Bose–Bose mixture on the three-leg ladder at filling 1/2 + 1/2

Each site of the infinite three-leg ladder (A sites on the middle leg, B sites on the outer two) holds any number of bosons a and b, with n = n_a + n_b. An A site (1/3 of all) has 2 middle bonds and 2 rung bonds, and a B site has 2 outer bonds and 1 rung bond.
H = −Σ_middle K_ij − 2 Σ_outer K_ij − 2 Σ_rung K_ij + Σ u_i, with K_ij = a_i†a_j + ¼b_i†b_j + h.c. and u = 3n_a(n_a − 1) + 3n_b(n_b − 1) + 12n_a n_b.
Bound e, the lowest energy per site at mean density ⟨n_a⟩ = 1/2 and ⟨n_b⟩ = 1/2.

Bounds and percentage ranges are rounded outwards (lower ends down, upper ends up). Gaps and other percentages come from the printed numbers.

Anderson's bound writes H as a sum of overlapping cluster Hamiltonians h, each at least its lowest level. A chemical potential handles the density: replacing u by v = u + 2.03n_a − 2.03n_b shifts e by 0. Each h conserves N = Σ n, so small N can be diagonalized (levels at or near the minimum are rounded down, to certified floors). For the tail of large N, h is bounded by a sum of one-site floors, since K_ij ≤ κ_i + κ_j with κ = n_a + ¼n_b, and minimizing over the composition gives u ≥ 3n² − 3n. Of the coefficients of n_a and n_b, the lower is used for n.
A middle bond has h = −K₁₂ + (1/6)(v₁ + v₂). On |a, b⟩, |ab, 0⟩ (symmetrized) it is [0, −5/4; −5/4, 2]. For N = 0…3 the lowest levels, with their (N_a, N_b), are 0, −0.662 (1, 0), −0.8849 (2, 0), −0.631 (3, 0). For whole n the floor is 0.5n² − (697/600)n ≥ 0.6n − 457/300 on each end, so h ≥ 0.6N − 457/150, which is at least −0.6467 from N = 4 on.
An outer bond has h = −2K₁₂ + (1/3)(v₁ + v₂). On |a, b⟩, |ab, 0⟩ (symmetrized) it is [0, −5/2; −5/2, 4]. For N = 0…3 the lowest levels, with their (N_a, N_b), are 0, −1.323 (1, 0), −1.7698 (2, 0), −1.262 (3, 0). For whole n the floor is n² − (697/300)n ≥ 0.7n − 307/150 on each end, so h ≥ 0.7N − 307/75, which is at least −1.2934 from N = 4 on.
A rung bond, from A to B, has h = −2K₁₂ + (1/3)v₁ + (1/3)v₂. On |0, ab⟩, |b, a⟩, |a, b⟩, |ab, 0⟩ it is [4, −1/2, −2, 0; −1/2, 0, 0, −2; −2, 0, 0, −1/2; 0, −2, −1/2, 4]. For N = 0…3 the lowest levels, with their (N_a, N_b), are 0, −1.323 (1, 0), −1.7698 (2, 0), −1.262 (3, 0). For whole n the floor is n² − (697/300)n ≥ 0.7n − 307/150 on A and n² − (697/300)n ≥ 0.7n − 307/150 on B, so h ≥ 0.7N − 307/75, which is at least −1.2934 from N = 4 on.
So e ≥ 1/3 × (−0.8849) + 2/3 × (−1.7698) + 2/3 × (−1.7698) ≥ −2.655.

For the star of bonds around an A site, let h be 0.73u + 0.39n_a − 1.75n_b at the centre, plus the mean of 0.1u + 0.53n_a − 0.08n_b − K over its 2 middle neighbours, plus the mean of 0.32u + 0.94n_a − 0.56n_b − 2.4K over its 2 rung neighbours. For N = 0…8 the lowest levels, with their (N_a, N_b), are 0, −1.88 (0, 1), −2.341 (0, 2), −2.636 (0, 3), −2.741 (4, 0), −2.772 (5, 0), −2.666 (6, 0), −2.43 (7, 0), −2.07 (8, 0), and none is below −1.589 from there to N = 12. For whole n the floor is 2.19n² − 5.2n ≥ 0.9n − 3.91 on the centre, 0.15n² − 0.385n ≥ 0.9n − 2.74 on each of 2 tips and 0.48n² − 1.21n ≥ 0.9n − 2.3 on each of 2 tips, so h ≥ 0.9N − 13.99, which is at least −2.29 from N = 13 on.
For the star of bonds around a B site, let h be 0.6u + 0.36n_a − 1.41n_b at the centre, plus the mean of 0.24u + 0.86n_a − 0.42n_b − 2K over its 2 outer neighbours, plus 0.085u + 0.385n_a − 0.14n_b − 0.8K for its rung neighbour. For N = 0…8 the lowest levels, with their (N_a, N_b), are 0, −1.533 (0, 1), −1.92 (0, 2), −2.222 (3, 0), −2.3275 (0, 4), −2.184 (5, 0), −1.833 (6, 0), −1.301 (0, 7), −0.57 (0, 8). For whole n the floor is 1.8n² − 4.24n ≥ 0.9n − 3.34 on the centre, 0.36n² − 0.93n ≥ 0.9n − 2.25 on each of 2 tips and 0.255n² − 0.67n ≥ 0.9n − 2.415 on one tip, so h ≥ 0.9N − 10.255, which is at least −2.155 from N = 9 on.
The stars add up to H with u replaced by u + 1.69n_a − 2.11n_b, so e ≥ 0.21 + 1/3 × (−2.772) + 2/3 × (−2.3275) ≥ −2.266.

Trial states bound e from above. The best Gutzwiller product of one-site states that was found without phase separation has probabilities P(0), P(1), … ≈ 0.246, 0.528, 0.201, 0.024, 0.001, <0.001, … with |⟨a⟩| = 0.94 and |⟨b⟩| = 0.11 on 1 of 3 sites, and 0.208, 0.666, 0.120, 0.006, <0.001, … with |⟨a⟩| = 0.59 and |⟨b⟩| = 0.53 on 1 of 3 sites, and 0.072, 0.790, 0.135, 0.003, <0.001, … with |⟨a⟩| = 0.19 and |⟨b⟩| = 0.71 on 1 of 3 sites. From its unrounded amplitudes, on-site energy 1.2574 and hopping −2.7217 give e ≤ −1.464. Products of clusters of 2 sites, holding 1/4 of the outer bonds and 1/2 of the rung bonds, give −1.503. Matrix-product states of bond dimension 2, 4 and 8 give −1.548, −1.987 and −2.008. Separating the species, each at density 1, in a matrix-product state, gives 1/2 × (−3.909) + 1/2 × (−0.261), or e ≤ −2.085.

In the table, a cluster's bonds first have equal weights within a class, each with its share of its ends. Then each u, n_a, n_b and bond gets its own weight. The chemical potential is optimized for every entry. Sectors up to the listed N (lower for a row's smaller clusters) are certified one by one, on symmetric states, which hold the lowest level by Perron–Frobenius. Gaps from the reweighted bounds to −2.085 are relative to T = 3.07, the size of the hopping energy in the phase-separated state.
clusters | sites | N ≤ | states in the largest sector | e ≥ (equal) | e ≥ (reweighted) | gap | seconds
bonds | 2, 2, 2 | 18 | 100 | −2.653 | −2.653 | 19% | 3
pairs of adjacent bonds of one class | 3, 3, 3 | 7 | 78 | −2.419 | −2.407 | 10% | 0.8
4-rings | 4 | 8 | 617 | −2.315 | −2.315 | 7.5% | 0.8
stars | 5, 4 | 12 | 12300 | −2.288 | −2.262 | 5.8% | 21

Once averaged over the lattice's symmetries, a state has the same ⟨n⟩, ⟨u⟩ and ⟨K⟩ throughout each class, and reweighting exploits that. The optimum of the equally weighted stars has these uncertified averages:
part | averages | its best share of the class's u or K
α: 1 A site of degree 4 | ⟨n⟩ = 0.99, ⟨u⟩ = 0.47 | 0.74
β: 2 A sites of degree 1 | ⟨n⟩ = 1.00, ⟨u⟩ = 0.19 | 0.09
γ: 2 B sites of degree 1 | ⟨n⟩ = 1.00, ⟨u⟩ = 0.35 | 0.16
2 middle bonds α–β | ⟨K⟩ = 0.19 | 1.00
2 rung bonds α–γ | ⟨K⟩ = 0.28 | 0.60
δ: 1 B site of degree 3 | ⟨n⟩ = 1.01, ⟨u⟩ = 1.42 | 0.60
ε: 2 B sites of degree 1 | ⟨n⟩ = 1.00, ⟨u⟩ = 1.24 | 0.24
ζ: 1 A site of degree 1 | ⟨n⟩ = 0.99, ⟨u⟩ = 1.13 | 0.17
2 outer bonds δ–ε | ⟨K⟩ = 1.65 | 1.00
1 rung bond δ–ζ | ⟨K⟩ = 1.61 | 0.40
After reweighting, ⟨u⟩ = 0.96 on A sites, ⟨u⟩ = 0.97 on B sites, ⟨K⟩ = 1.03 on middle bonds, ⟨K⟩ = 1.08 on rung bonds and ⟨K⟩ = 1.09 on outer bonds. Leaving the weights of n, of u or of the bonds unoptimized gives −2.269, −2.277 or −2.262. With all weights free, also making equivalent sites agree on every P(n) up to n = 4 gives −2.261. Thus −2.261 ≤ e ≤ −2.085, and the Gutzwiller bound is too high by 20% to 26% of T.

With the hopping scaled by s, using reweighted 4-rings:
s | e ≥ | Gutzwiller e ≤
1/4 | −0.220 | −0.005
1/2 | −0.800 | −0.312
3/4 | −1.525 | −0.826
5/4 | −3.144 | −2.174
3/2 | −4.000 | −2.929
2 | −5.762 | −4.523
As e is concave in s, the true hopping energy at s = 1 is at least (−5.762 + 2.085)/1 = −3.677 and at most (−2.085 + 0.8)/0.5 = −2.57.